One electron on the bare nuclei of C₅H₃NO₂ (SMILES O=C=Nc1ccco1)

The 11 nuclei of C₅H₃NO₂ are fixed by this idealized Z-matrix, in bohr and degrees:
O1
C2 O1 2.2
N3 C2 2.2 O1 180
C4 N3 2.55 C2 113
C5 C4 2.6 N3 128 C2 180
C6 C5 2.65 C4 108 N3 180
C7 C6 2.6 C5 106 C4 0
O8 C7 2.55 C6 110 C5 0
H9 C5 2.05 C4 125 N3 0
H10 C6 2.05 C5 128 C4 180
H11 C7 2.05 C6 134 C5 180
One nonrelativistic electron in ℝ³ has H = −½Δ − Σ Zᵢ/rᵢ in atomic units. We enclose the deepest levels of this ion, C₅H₃NO₂⁵⁵⁺.

Bounds are rounded outwards (lower ones down, upper ones up). Percentages come from the printed numbers.

Near a nucleus Z, the other 10 attract by Φ + U₁ + U₂ + …, where the multipole Uₗ has the angular mean square (Mₗrˡ)²/(2l+1), so M₁ is the field. Its 1s level should be near e = −Z²/2 − Φ. Distances are shown rounded, but all sums use them unrounded.
O1: Φ = 6/2.2 + 7/4.4 + 6/5.88 + 6/8.46 + 6/9.84 + 6/8.58 + 8/6.03 + 1/9.63 + 1/11.9 + 1/9.61 ≈ 8.973, so e ≈ −40.973. The fields, 1.2 from C2, 0.36 from N3, 0.22 from O8, 0.17 from C4 and 6 more, combine to M₁ = 2.14; M₂ = 0.692 and M₃ = 0.277.
C2: Φ = 8/2.2 + 7/2.2 + 6/3.97 + 6/6.46 + 6/8.14 + 6/7.34 + 8/4.87 + 1/7.47 + 1/10.2 + 1/8.74 ≈ 12.804, so e ≈ −30.804. The fields, 1.7 from O1, 1.4 from N3, 0.38 from C4, 0.34 from O8 and 6 more, combine to M₁ = 0.935; M₂ = 1.46 and M₃ = 0.059.
N3: Φ = 8/4.4 + 6/2.2 + 6/2.55 + 6/4.63 + 6/6.74 + 6/6.62 + 8/4.55 + 1/5.36 + 1/8.67 + 1/8.38 ≈ 12.171, so e ≈ −36.671. The fields, 1.2 from C2, 0.92 from C4, 0.41 from O1, 0.39 from O8 and 6 more, combine to M₁ = 1.96; M₂ = 0.724 and M₃ = 0.370.
C4: Φ = 8/5.88 + 6/3.97 + 7/2.55 + 6/2.6 + 6/4.25 + 6/4.17 + 8/2.60 + 1/4.13 + 1/6.24 + 1/6.06 ≈ 14.419, so e ≈ −32.419. The fields, 1.2 from O8, 1.1 from N3, 0.89 from C5, 0.38 from C2 and 6 more, combine to M₁ = 0.701; M₂ = 0.824 and M₃ = 0.343.
C5: Φ = 8/8.46 + 6/6.46 + 7/4.63 + 6/2.6 + 6/2.65 + 6/4.19 + 8/4.21 + 1/2.05 + 1/4.23 + 1/6.23 ≈ 12.176, so e ≈ −30.176. The fields, 0.89 from C4, 0.85 from C6, 0.45 from O8, 0.34 from C7 and 6 more, combine to M₁ = 1.84; M₂ = 0.551 and M₃ = 0.241.
C6: Φ = 8/9.84 + 6/8.14 + 7/6.74 + 6/4.25 + 6/2.65 + 6/2.6 + 8/4.22 + 1/4.21 + 1/2.05 + 1/4.29 ≈ 11.428, so e ≈ −29.428. The fields, 0.89 from C7, 0.85 from C5, 0.45 from O8, 0.33 from C4 and 6 more, combine to M₁ = 1.90; M₂ = 0.523 and M₃ = 0.230.
C7: Φ = 8/8.58 + 6/7.34 + 7/6.62 + 6/4.17 + 6/4.19 + 6/2.6 + 8/2.55 + 1/6.19 + 1/4.15 + 1/2.05 ≈ 12.012, so e ≈ −30.012. The fields, 1.2 from O8, 0.89 from C6, 0.35 from C4, 0.34 from C5 and 6 more, combine to M₁ = 2.01; M₂ = 0.600 and M₃ = 0.294.
O8: Φ = 8/6.03 + 6/4.87 + 7/4.55 + 6/2.60 + 6/4.21 + 6/4.22 + 6/2.55 + 1/6.18 + 1/6.19 + 1/3.91 ≈ 12.184, so e ≈ −44.184. The fields, 0.92 from C7, 0.89 from C4, 0.34 from C5, 0.34 from N3 and 6 more, combine to M₁ = 1.72; M₂ = 0.563 and M₃ = 0.219.

Cutting space into disjoint balls and their exterior, with Neumann conditions, lowers every level. For a nucleus alone in a ball of radius d, the slopes of hydrogen's regular s and p solutions at Zd give floors, in units of Z²: O (d = 0.7) has its first two levels above −0.503×64 and −0.181×64; N (d = 0.8) has its first two levels above −0.503×49 and −0.181×49; C (d = 0.8) has its first two levels above −0.509×36 and −0.193×36; H (d = 0.6) has no level under −2.557. In C4's ball the others attract by at most Σ Z/(distance − 0.8) ≈ 8/5.08 + 6/3.17 + 7/1.75 + 6/1.8 + 6/3.45 + 6/3.37 + 8/1.80 + 1/3.33 + 1/5.44 + 1/5.26, which rounds up to 19.5. The exterior's potential is harmonic, so it is lowest on some ball's surface. For each ball, here are that attraction, the floors under its first two levels, and the floor under the potential on its surface.
ball | others | first | second | surface
O1 | 11.1 | −43.3 | −22.7 | −22.6
C2 | 17.8 | −36.2 | −24.8 | −25.3
N3 | 16.2 | −40.9 | −25.1 | −25.0
C4 | 19.5 | −37.9 | −26.5 | −27.0
C5 | 16.0 | −34.4 | −23.0 | −23.5
C6 | 15.0 | −33.4 | −22.0 | −22.5
C7 | 15.9 | −34.3 | −22.9 | −23.4
O8 | 15.3 | −47.5 | −26.9 | −26.8
H9 (the worst H) | 13.6 | −16.2 | – | −15.3
So at most 8 levels lie under ρ = −27, set by C4's surface, and the ground energy is at least −47.5, against −1568 for the united atom.

With that count, Temple's lower bound lies about σ²/(−27 − e) under the energy of a trial function with variance σ². A plain 1s has σ² ≈ M₁²/Z² + 9M₂²/2Z⁴ + 45M₃²/Z⁶. The factor 1 + Σ Uₗ(1/(lZ²) + r/((l+1)Z)), over l ≤ L, cancels those multipoles and gains about 9M₁²/4Z⁴ + 15M₂²/2Z⁶ + 525M₃²/8Z⁸.
O1: σ² ≈ 2.14²/64 + 0.692²/910 + 0.277²/5825 ≈ 0.072, and with every remainder bounded it is at most 0.073, costing 0.073/14.0 = 0.0052. Polarizing gains 0.0025 + 1.4×10⁻⁵ + 3.0×10⁻⁷, and leaves σ² ≤ 0.00080, 7.3×10⁻⁵, 5.4×10⁻⁵ for L = 1, 2, 3.
C2: σ² ≈ 0.935²/36 + 1.46²/288 + 0.059²/1037 ≈ 0.032, and with every remainder bounded it is at most 0.033, costing 0.033/3.80 = 0.0087. Polarizing gains 0.0015 + 0.00034 + 1.4×10⁻⁷, and leaves σ² ≤ 0.0080, 0.00021, 0.00021 for L = 1, 2, 3.
N3: σ² ≈ 1.96²/49 + 0.724²/534 + 0.370²/2614 ≈ 0.079, and with every remainder bounded it is at most 0.080, costing 0.080/9.67 = 0.0083. Polarizing gains 0.0036 + 3.3×10⁻⁵ + 1.6×10⁻⁶, and leaves σ² ≤ 0.0012, 0.00019, 0.00011 for L = 1, 2, 3.
C4: σ² ≈ 0.701²/36 + 0.824²/288 + 0.343²/1037 ≈ 0.016, and with every remainder bounded it is at most 0.017, costing 0.017/5.42 = 0.0031. Polarizing gains 0.00085 + 0.00011 + 4.6×10⁻⁶, and leaves σ² ≤ 0.0027, 0.00016, 2.9×10⁻⁵ for L = 1, 2, 3.
C5: σ² ≈ 1.84²/36 + 0.551²/288 + 0.241²/1037 ≈ 0.095, and with every remainder bounded it is at most 0.096, costing 0.096/3.18 = 0.030. Polarizing gains 0.0059 + 4.9×10⁻⁵ + 2.3×10⁻⁶, and leaves σ² ≤ 0.0018, 0.00038, 0.00030 for L = 1, 2, 3.
C6: σ² ≈ 1.90²/36 + 0.523²/288 + 0.230²/1037 ≈ 0.10, and with every remainder bounded it is at most 0.11, costing 0.11/2.43 = 0.045. Polarizing gains 0.0063 + 4.4×10⁻⁵ + 2.1×10⁻⁶, and leaves σ² ≤ 0.0018, 0.00040, 0.00033 for L = 1, 2, 3.
C7: σ² ≈ 2.01²/36 + 0.600²/288 + 0.294²/1037 ≈ 0.11, and with every remainder bounded it is at most 0.12, costing 0.12/3.01 = 0.040. Polarizing gains 0.0070 + 5.8×10⁻⁵ + 3.4×10⁻⁶, and leaves σ² ≤ 0.0023, 0.00055, 0.00044 for L = 1, 2, 3.
O8: σ² ≈ 1.72²/64 + 0.563²/910 + 0.219²/5825 ≈ 0.047, and with every remainder bounded it is at most 0.047, costing 0.047/17.2 = 0.0027. Polarizing gains 0.0016 + 9.1×10⁻⁶ + 1.9×10⁻⁷, and leaves σ² ≤ 0.00041, 3.1×10⁻⁵, 2.1×10⁻⁵ for L = 1, 2, 3.

Lehmann's method treats the 8 functions together: if (H−λ)(H−ρ) is negative on the span of m of them, m levels lie between λ and ρ. Terms between sites are bounded by Cauchy–Schwarz. This and Ritz's upper bounds take 1.2 s of interval arithmetic. The table has each level's enclosure without polarization, its widths before rounding as L grows, and the best enclosure.
level | near | L=0 | widths at L=1, 2, 3 | best | width/Φ
1 | O8 | [−44.1868, −44.1840] | 2×10⁻⁵, 2×10⁻⁶, 1×10⁻⁶ | [−44.185655, −44.185652] | 2×10⁻⁵%
2 | O1 | [−40.9786, −40.9733] | 6×10⁻⁵, 5×10⁻⁶, 3×10⁻⁶ | [−40.975909, −40.975905] | 4×10⁻⁵%
3 | N3 | [−36.6791, −36.6707] | 0.0001, 2×10⁻⁵, 1×10⁻⁵ | [−36.674417, −36.674406] | 9×10⁻⁵%
4 | C4 | [−32.4223, −32.4192] | 0.0005, 3×10⁻⁵, 6×10⁻⁶ | [−32.420194, −32.420187] | 5×10⁻⁵%
5 | C2 | [−30.8124, −30.8038] | 0.002, 6×10⁻⁵, 6×10⁻⁵ | [−30.80574, −30.80566] | 0.0006%
6 | C5 | [−30.207, −30.176] | 0.0006, 0.0001, 8×10⁻⁵ | [−30.18232, −30.18223] | 0.0007%
7 | C7 | [−30.051, −30.011] | 0.0008, 0.0002, 0.0001 | [−30.0192, −30.0189] | 0.002%
8 | C6 | [−29.470, −29.427] | 0.0007, 0.0001, 0.0001 | [−29.4343, −29.4341] | 0.002%

The O levels spread over at least 3.20, from O8 up to O1. The C levels spread over at least 2.98, from C4 up to C6. To more digits C7's e is in [−30.0118567, −30.0118566], so level 7 lies between 0.00704 and 0.00735 below it. The balls' −47.5 was 7.5% too low.